OH⁸⁺ at a bond length of 5, lowest δ state: from a local energy fitted at a few configurations to a proof

An electron moves around two fixed nuclei on the z axis: A, of charge 8, at z = −2.5, and B, of charge 1, at z = 2.5. Its distances are a from A and b from B. E is the lowest level with angular momentum 2 about the z axis. In atomic units, without the constant Coulomb energy between A and B,
  H = −∇²/2 + V, with V = −8/a − 1/b.
A large variational calculation gives E ≈ −3.75139 (computed), and the continuum for this symmetry starts at 0. The task is to prove a lower bound without a basis set.

The configurations are |a − b| ≤ 5 ≤ a + b. Let c = (a² + b² − 25)/(2ab), the cosine of the angle between the directions to A and B. The lowest state is unique and has no nodes beyond those that its symmetry forces, so it is χ times a function of a and b, where χ = (x + iy)². As ∇²χ = 0, ∇²(χf) = χΔf, where Δf = ∇²f + 2∇χ·∇f/χ. Then
  |∇a|² = 1, |∇b|² = 1, ∇a·∇b = c, Δa = 6/a, Δb = 6/b.

The local energy of φ = χ exp(−S) is
  W = Hφ/φ = V + ΔS/2 − |∇S|²/2.
For any state ψ of this form, integration by parts gives ⟨ψ|H − W|ψ⟩ = ∫|∇ψ − ψ∇φ/φ|²/2 ≥ 0, so E ≥ inf W (Barta's inequality). Here S must be finite inside the region. It may have cusps, but no kink across a surface, which would add a delta function to W. It is easy to choose the coefficients that maximize the lowest W on a sample of configurations, but that proves nothing, since the optimum tends to push W down wherever it is not sampled. So minimize W numerically to find a counterexample, a simple configuration where W is lower, add it to the sample, and optimize again. The coefficients are rounded one at a time, optimizing the rest again. Rounding can lower W a little. The final bound is a round number just below inf W, and its gap to E comes from the printed numbers. Where W can diverge, the constraint is that its leading coefficient is not negative. Limits are for ε → 0⁺.

Take S = αa + βb + γ(a − b)² + δ(a − b)⁵, for which
  W = (3α − 8)/a + 6γ(a − b)/a + 15δ(a − b)⁴/a + (3β − 1)/b − 6γ(a − b)/b − 15δ(a − b)⁴/b + 2γ + 20δ(a − b)³ − 2γc − 20δc(a − b)³ − (α + 2γ(a − b) + 5δ(a − b)⁴)²/2 − (β − 2γ(a − b) − 5δ(a − b)⁴)²/2 − c(α + 2γ(a − b) + 5δ(a − b)⁴)(β − 2γ(a − b) − 5δ(a − b)⁴).
The last two terms of S were picked by scanning about 25 simple ones, with constants sized from the variational wave function. That scan already optimized S over all configurations, and proved E ≥ −3.7623 with
  S = 2.557a + 0.13b − 0.016(a − b)² − 0.000015(a − b)⁵.
Here the coefficients are found again from a sample, and the known optimum's gap to E sets how finely to round, and when to stop.

Begin with a sample of typical configurations, drawn at random from the variational wave function and moved to the nearest points of a coarse grid:
  a = 1.25, b = 5.75 (on the side of A): W ≈ −6.5739 + 2.4α + 0.52174β − 16.243γ + 3248.8δ − (0.70711α + 0.47345β − 2.1029γ + 479.06δ)² − (0.52521β + 4.7269γ − 1076.8δ)²
  a = 1.5, b = 4.5 (on the side of A): W = −α²/2 + 5αβ/27 + 64αγ/9 − 480αδ − β²/2 − 64βγ/9 + 480βδ − 128γ²/3 + 5760γδ − 194400δ² + 2α + 2β/3 − 152γ/27 − 100δ − 50/9
  a = 1.5, b = 5.5 (on the side of A): W ≈ −5.5152 + 2α + 0.54545β − 10.545γ + 1163.6δ − (0.70711α + 0.32141β − 3.0856γ + 493.69δ)² − (0.62984β + 5.0387γ − 806.19δ)²
  a = 1, b = 5 (on the side of A): W ≈ −8.2 + 3α + 0.6β − 17.4γ + 1920δ − (0.7071α + 0.07071β − 5.091γ + 814.6δ)² − (0.7036β + 5.628γ − 900.6δ)²
  a = 1.2, b = 4.2 (on the side of A): W ≈ −6.9048 + 2.5α + 0.71429β − 7.5397γ − 133.93δ − (0.70711α − 0.41528β − 6.7344γ + 454.57δ)² − (0.57231β + 3.4339γ − 231.79δ)²

Round 1. The best coefficients for the sample are about δ = 0.00018, γ = 0.14, β = −0.8702 and α = 3.447, and the lowest W in it is then −3.7470. That is above the computed E, so W must be lower somewhere else.
A counterexample is a = 5 + ε, b = ε (at B), where
  εW → 3β − 30γ − 9375δ − 1.
With these coefficients that is −9.5, so W → −∞. Add it to the sample.

Round 2. The best coefficients for the sample are about δ = −0.000039, γ = −0.013, β = 0.0815 and α = 2.544, and the lowest W in it is then −3.7503. That is above the computed E, so W must be lower somewhere else.
A counterexample is a = ε, b = 5 + ε (at A), where
  εW → 3α − 30γ + 9375δ − 8.
With these coefficients that is −0.34, so W → −∞. Add it to the sample.

Round 3. The best coefficients for the sample are about δ = −0.0000182, γ = −0.0157, β = 0.121 and α = 2.5667, and the lowest W in it is then −3.7560.
A counterexample is a = 0.1, b = 5.1 (on the axis, on the side of A), where
  W = −α²/2 − αβ − β²/2 + 30α + 10β/17 − 5000γ/17 + 1562500δ/17 − 4090/51.
With these coefficients that is −3.7909. Add it to the sample.

Round 4. The best coefficients for the sample are about δ = −0.000018, γ = −0.0158, β = 0.1216 and α = 2.5663, and the lowest W in it is then −3.7564.
A counterexample is a = 0.4, b = 5.4 (on the axis, on the side of A), where
  W = −α²/2 − αβ − β²/2 + 15α/2 + 5β/9 − 625γ/9 + 390625δ/18 − 545/27.
With these coefficients that is −3.7762. Add it to the sample.

Round 5. The best coefficients for the sample are about δ = −0.0000171, γ = −0.0158, β = 0.122 and α = 2.5663, and the lowest W in it is then −3.7575.
A counterexample is a = 5.1, b = 0.1 (on the axis, on the side of B), where
  W = −α²/2 − αβ − β²/2 + 10α/17 + 30β − 5000γ/17 − 1562500δ/17 − 590/51.
With these coefficients that is −3.7938. Add it to the sample.

Round 6. The best coefficients for the sample are about δ = −0.0000172, γ = −0.0159, β = 0.1225 and α = 2.566, and the lowest W in it is then −3.7575.
A counterexample is a = 5.5, b = 0.5 (on the axis, on the side of B), where
  W = −α²/2 − αβ − β²/2 + 6α/11 + 6β − 600γ/11 − 187500δ/11 − 38/11.
With these coefficients that is −3.7735. Add it to the sample.

Round 7. The best coefficients for the sample are about δ = −0.0000174, γ = −0.0161, β = 0.124 and α = 2.5643, and the lowest W in it is then −3.7574.
A counterexample is a = 1.4, b = 4.9 (on the side of A), where
  W ≈ −5.91837 + 2.14286α + 0.612245β − 8.85569γ + 351.563δ − (0.707107α + 0.0499922β − 4.5998γ + 493.041δ)² − (0.705337β + 4.93736γ − 529.223δ)².
With these coefficients that is −3.7642. Add it to the sample.

Round 8. The best coefficients for the sample are about δ = −0.0000147, γ = −0.016, β = 0.1327 and α = 2.557, and the lowest W in it is then −3.7602.
A counterexample is a = 0.7, b = 5.7 (on the axis, on the side of A), where
  W = −α²/2 − αβ − β²/2 + 30α/7 + 10β/19 − 5000γ/133 + 1562500δ/133 − 4630/399.
With these coefficients that is −3.7640. Add it to the sample.

Round 9. The best coefficients for the sample are about δ = −0.0000143, γ = −0.0161, β = 0.134 and α = 2.556, and the lowest W in it is then −3.7608.
A counterexample is a = 1.3, b = 5.1 (on the side of A), where
  W ≈ −6.3499 + 2.3077α + 0.58824β − 11.475γ + 918.67δ − (0.70711α + 0.14398β − 4.2798γ + 587.1δ)² − (0.69229β + 5.2614γ − 721.76δ)².
With these coefficients that is −3.7628. Add it to the sample.

Round 10. The best coefficients for the sample are about δ = −0.0000153, γ = −0.0161, β = 0.128 and α = 2.556, and the lowest W in it is then −3.7616.
A counterexample is a = 1, b = 4.8 (on the side of A), where
  W ≈ −8.2083 + 3α + 0.625β − 15.85γ + 1268.9δ − (0.70711α − 0.070711β − 5.9114γ + 810.93δ)² − (0.70356β + 5.3471γ − 733.51δ)².
With these coefficients that is −3.7633. Add it to the sample.

Round 11. The best coefficients for the sample are about δ = −0.000015, γ = −0.016, β = 0.13 and α = 2.557, and the lowest W in it is then −3.7619.
No configuration is much lower now. With S = 2.557a + 0.13b − 0.016(a − b)² − 0.000015(a − b)⁵, the inequality W ≥ −3.7625, with its denominators cleared, was verified rigorously for all configurations by Bernstein subdivision. That proves E ≥ −3.7625, which leaves a gap of 0.011 to the computed E. This bound is worse than the −3.7623 that the scan had already proved, but only by rounding, as S is the same. Without rounding, the lowest W in the sample could reach −3.7616 (computed). So no coefficients can give more than about that, and the rest of the gap needs more terms.